Bounding H² instead of H: five Pauli strings on two qubits

Each site has a spin ½ with Pauli matrices X, Y, Z, and a string is a product of these. Enclose the lowest eigenvalue E₀ of
  (a) H = −4X₁ + Z₁X₂ − X₁Z₂ − Y₁Z₂ − 2Z₁Y₂
  (b) H = 2X₁ − 2Z₁X₂ + 3X₁Z₂ + 2Y₁Z₂ + 3Z₁Y₂
  (c) H = −4X₁ + Z₁X₂ + 2X₁Z₂ − 3Y₁Z₂ − 2Z₁Y₂

Bounds are rounded outwards (lower ones down, upper ones up). Percentages come from the rounded numbers as printed.

(a) A sum Σ aP of mutually anticommuting strings squares to Σ a², so it is at least −√(Σ a²). Splitting the terms into such groups,
  −4X₁ + Z₁X₂ − 2Z₁Y₂ ≥ −√(16 + 1 + 4) = −√21
  −X₁Z₂ − Y₁Z₂ ≥ −√(1 + 1) = −√2
and E₀ ≥ −√2 − √21 ≥ −5.9968.

In H², only commuting pairs leave cross terms:
  2(−4X₁)(−X₁Z₂) = 8Z₂
  2(Z₁X₂)(−X₁Z₂) = −2Y₁Y₂
  2(Z₁X₂)(−Y₁Z₂) = 2X₁Y₂
  2(−X₁Z₂)(−2Z₁Y₂) = −4Y₁X₂
  2(−Y₁Z₂)(−2Z₁Y₂) = 4X₁X₂
So H² = 23 − 4Y₁X₂ + 8Z₂ − 2Y₁Y₂ + 2X₁Y₂ + 4X₁X₂.

Grouping again,
  4X₁X₂ − 4Y₁X₂ + 8Z₂ ≤ √(16 + 16 + 64) = 4√6
  2X₁Y₂ − 2Y₁Y₂ ≤ √(4 + 4) = 2√2
Thus H² ≤ 23 + 2√2 + 4√6 and E₀ ≥ −5.9688.

Squaring once more helps. B = H² − 23 has B² = 104,
so B ≤ 2√26 and E₀ ≥ −5.7618.

For an upper bound, take the state (unnormalized, with Z = 1 on ↑):
  7|↑↑⟩ + 2i|↑↓⟩ + (7 + 2i)|↓↑⟩ + (2 − i)|↓↓⟩ on sites 1 and 2, with ⟨X₁⟩ = 94/111, ⟨X₁Z₂⟩ = 34/37, ⟨Y₁Z₂⟩ = 12/37, ⟨Z₁X₂⟩ = −8/37, ⟨Z₁Y₂⟩ = 50/111
This gives ⟨H⟩ = −4·(94/111) − 8/37 − 34/37 − 12/37 − 2·(50/111) = −638/111 ≤ −5.7477.

Hence −5.7618 ≤ E₀ ≤ −5.7477, a gap of 0.25% of the trial energy's depth below the spectrum's mean (at 0). Numerically (uncertified) E₀ ≈ −5.76177, so the upper bound has over 99% of the slack.

(b) Grouping the terms,
  2X₁ − 2Z₁X₂ + 3Z₁Y₂ ≥ −√(4 + 4 + 9) = −√17
  3X₁Z₂ + 2Y₁Z₂ ≥ −√(9 + 4) = −√13
and E₀ ≥ −√13 − √17 ≥ −7.7287.

The cross terms are
  2(2X₁)(3X₁Z₂) = 12Z₂
  2(−2Z₁X₂)(3X₁Z₂) = −12Y₁Y₂
  2(−2Z₁X₂)(2Y₁Z₂) = 8X₁Y₂
  2(3X₁Z₂)(3Z₁Y₂) = −18Y₁X₂
  2(2Y₁Z₂)(3Z₁Y₂) = 12X₁X₂
So H² = 30 − 18Y₁X₂ + 12Z₂ − 12Y₁Y₂ + 8X₁Y₂ + 12X₁X₂.

Grouping again,
  12X₁X₂ − 18Y₁X₂ + 12Z₂ ≤ √(144 + 324 + 144) = 6√17
  8X₁Y₂ − 12Y₁Y₂ ≤ √(64 + 144) = 4√13
Thus H² ≤ 30 + 4√13 + 6√17 and E₀ ≥ −8.3163.

Squaring once more helps. B = H² − 30 has B² = 820,
so B ≤ 2√205 and E₀ ≥ −7.6574.

For an upper bound, take the state:
  7|↑↑⟩ + (2 − 4i)|↑↓⟩ + (−6 − 3i)|↓↑⟩ + (4 − 2i)|↓↓⟩ on sites 1 and 2, with ⟨X₁⟩ = −26/67, ⟨X₁Z₂⟩ = −58/67, ⟨Y₁Z₂⟩ = −33/67, ⟨Z₁X₂⟩ = 32/67, ⟨Z₁Y₂⟩ = −52/67
This gives ⟨H⟩ = 2·(−26/67) − 2·(32/67) + 3·(−58/67) + 2·(−33/67) + 3·(−52/67) = −512/67 ≤ −7.6417.

Hence −7.6574 ≤ E₀ ≤ −7.6417, a gap of 0.21% of the trial energy's depth below the spectrum's mean (at 0). Numerically E₀ ≈ −7.65739, so the upper bound has over 99% of the slack.

(c) Grouping the terms,
  −4X₁ + Z₁X₂ − 2Z₁Y₂ ≥ −√(16 + 1 + 4) = −√21
  2X₁Z₂ − 3Y₁Z₂ ≥ −√(4 + 9) = −√13
and E₀ ≥ −√13 − √21 ≥ −8.1882.

The cross terms are
  2(−4X₁)(2X₁Z₂) = −16Z₂
  2(Z₁X₂)(2X₁Z₂) = 4Y₁Y₂
  2(Z₁X₂)(−3Y₁Z₂) = 6X₁Y₂
  2(2X₁Z₂)(−2Z₁Y₂) = 8Y₁X₂
  2(−3Y₁Z₂)(−2Z₁Y₂) = 12X₁X₂
So H² = 34 + 8Y₁X₂ − 16Z₂ + 4Y₁Y₂ + 6X₁Y₂ + 12X₁X₂.

Grouping again,
  12X₁X₂ + 8Y₁X₂ − 16Z₂ ≤ √(144 + 64 + 256) = 4√29
  6X₁Y₂ + 4Y₁Y₂ ≤ √(36 + 16) = 2√13
Thus H² ≤ 34 + 2√13 + 4√29 and E₀ ≥ −7.9217.

Squaring once more helps. B = H² − 34 has B² = 516,
so B ≤ 2√129 and E₀ ≥ −7.531.

For an upper bound, take the state:
  −3i|↑↑⟩ + 7|↑↓⟩ + 3|↓↑⟩ + (6 − 4i)|↓↓⟩ on sites 1 and 2, with ⟨X₁⟩ = 12/17, ⟨X₁Z₂⟩ = −12/17, ⟨Y₁Z₂⟩ = 74/119, ⟨Z₁X₂⟩ = −36/119, ⟨Z₁Y₂⟩ = 66/119
This gives ⟨H⟩ = −4·(12/17) − 36/119 + 2·(−12/17) − 3·(74/119) − 2·(66/119) = −894/119 ≤ −7.5126.

Hence −7.531 ≤ E₀ ≤ −7.5126, a gap of 0.24% of the trial energy's depth below the spectrum's mean (at 0). Numerically E₀ ≈ −7.53098, so the upper bound has over 99% of the slack.